A wire network of seven cells at flux 1/3 per square

· 1 · · ·
· 2 3 4 5
6 7 · · ·

Equal digits mark the unit squares of one cell, and thin wires follow the cells' outlines. With f = 1/3 flux quanta per square, bound the lowest eigenvalue λ of (−i d/ds − a)², where a is the vector potential along a wire and junctions are Kirchhoff. In a superconductor, λ sets the Little–Parks shift of Tc.

Bounds are rounded outwards (lower ones down, upper ones up). Percentages come from the printed bounds.

From the picture's lower left corner, the junctions are at A(1, 2), B(2, 2), C(3, 2), D(4, 2), E(1, 1), F(2, 1), G(3, 1), H(4, 1), I(1, 0). A ring of length P whose flux is δ from an integer costs at least (2πδ/P)². Share out each wire's kinetic energy among rings:

cells enclosed | wires | P | flux | level | share | share×level ≥
1 | AB AB′ | 4 | 1/3 | π²/36 | 1/2 | 0.137
2 | AB AE BF EF | 4 | 1/3 | π²/36 | 1/2 | 0.137
3 | BC BF CG FG | 4 | 1/3 | π²/36 | 1/2 | 0.137
4 | CD CG DH GH | 4 | 1/3 | π²/36 | 1/2 | 0.137
5 | DH DH′ | 4 | 1/3 | π²/36 | 1/2 | 0.137
6 | EI EI′ | 4 | 1/3 | π²/36 | 1/2 | 0.137
7 | EF EI FI | 4 | 1/3 | π²/36 | 1/2 | 0.137
1, 2, 3, 4, 5, 6, 7 | AB′ AE BC CD DH′ EI′ FG FI GH | 16 | 7/3 | π²/576 | 1/2 | 0.008

No wire's shares may exceed 1 in all, and each wire collects share×level from every ring through it. The phase θ is for later.

wire | cells beside it | ℓ | θ = 2πf∫x dy | share used | cost per probability
AB | 1, 2 | 1 | 0 | 1 | 0.137 + 0.137 = 0.274
AB′ | 1 | 3 | −2π/3 | 1 | 0.137 + 0.008 = 0.145
AE | 2 | 1 | −2π/3 | 1 | 0.137 + 0.008 = 0.145
BC | 3 | 1 | 0 | 1 | 0.137 + 0.008 = 0.145
BF | 2, 3 | 1 | −4π/3 | 1 | 0.137 + 0.137 = 0.274
CD | 4 | 1 | 0 | 1 | 0.137 + 0.008 = 0.145
CG | 3, 4 | 1 | −2π | 1 | 0.137 + 0.137 = 0.274
DH | 4, 5 | 1 | −8π/3 | 1 | 0.137 + 0.137 = 0.274
DH′ | 5 | 3 | −10π/3 | 1 | 0.137 + 0.008 = 0.145
EF | 2, 7 | 1 | 0 | 1 | 0.137 + 0.137 = 0.274
EI | 6, 7 | 1 | −2π/3 | 1 | 0.137 + 0.137 = 0.274
EI′ | 6 | 3 | 0 | 1 | 0.137 + 0.008 = 0.145
FG | 3 | 1 | 0 | 1 | 0.137 + 0.008 = 0.145
FI | 7 | 2 | −4π/3 | 1 | 0.137 + 0.008 = 0.145
GH | 4 | 1 | 0 | 1 | 0.137 + 0.008 = 0.145

The cheapest wire bounds the whole, so λ ≥ 0.145, set by AB′, AE, BC, CD, DH′, EI′, FG, FI and GH. From above, London's trial state has constant modulus. If its phase winds (0, 1, 0, 0, 0, 0, 0) times around the cells, its loop currents 2πj obey Kirchhoff's equations, with lengths as resistances and winding − flux as the source:

4j₁ − j₂ = −1/3
−j₁ + 4j₂ − j₃ − j₇ = 1 − 1/3
−j₂ + 4j₃ − j₄ = −1/3
−j₃ + 4j₄ − j₅ = −1/3
−j₄ + 4j₅ = −1/3
4j₆ − j₇ = −1/3
−j₂ − j₆ + 4j₇ = −1/3

Thus j ≈ (−0.0559, 0.1098, −0.0896, −0.1350, −0.1171, −0.1038, −0.0818), and Σj×(right side) ≈ 0.2676. Times 4π², over the total length 22, this gives λ ≤ 0.4803. The windings (0, 1, 0, 1, 0, 0, 0) give the next-lowest value, 0.5113.

Solving on each wire gives an exact count. The levels below k² number Σ⌊kℓ/π⌋ plus the negative pivots of the Hermitian matrix with diagonal Σ cot kℓ and off-diagonals −Σexp(iθ)/sin kℓ.

Here every kℓ is below π, so only the pivots count.

k | pivots, A to I | count
0.6312 | 2.40, 2.86, 3.10, 1.47, 1.99, 2.49, 1.76, 0.454, 0.0016 | 0
0.6313 | 2.40, 2.85, 3.10, 1.47, 1.99, 2.49, 1.76, 0.453, −0.00081 | 1

The count gives 0.39841 ≤ λ ≤ 0.39854. The rings reach 36% of that upper bound, and London's exceeds it by 21%.

The three methods at this and other fields:

flux f | rings' bound, best shares | λ | London's bound | windings
1/16 | 0.0146 | 0.0226 to 0.0227 | 0.0227 | (0, 0, 0, 0, 0, 0, 0)
1/8 | 0.0579 | 0.0899 to 0.0900 | 0.0906 | (0, 0, 0, 0, 0, 0, 0)
3/16 | 0.112 | 0.199 to 0.200 | 0.204 | (0, 0, 0, 0, 0, 0, 0)
1/4 | 0.181 | 0.295 to 0.296 | 0.363 | (0, 0, 0, 0, 0, 0, 0)
1/3 | 0.145 | 0.39841 to 0.39854 | 0.481 | (0, 1, 0, 0, 0, 0, 0)
3/8 | 0.184 | 0.439 to 0.440 | 0.522 | (0, 1, 0, 1, 0, 0, 0)
1/2 | 0.327 | 0.484 to 0.485 | 0.564 | (0, 1, 0, 1, 0, 1, 0)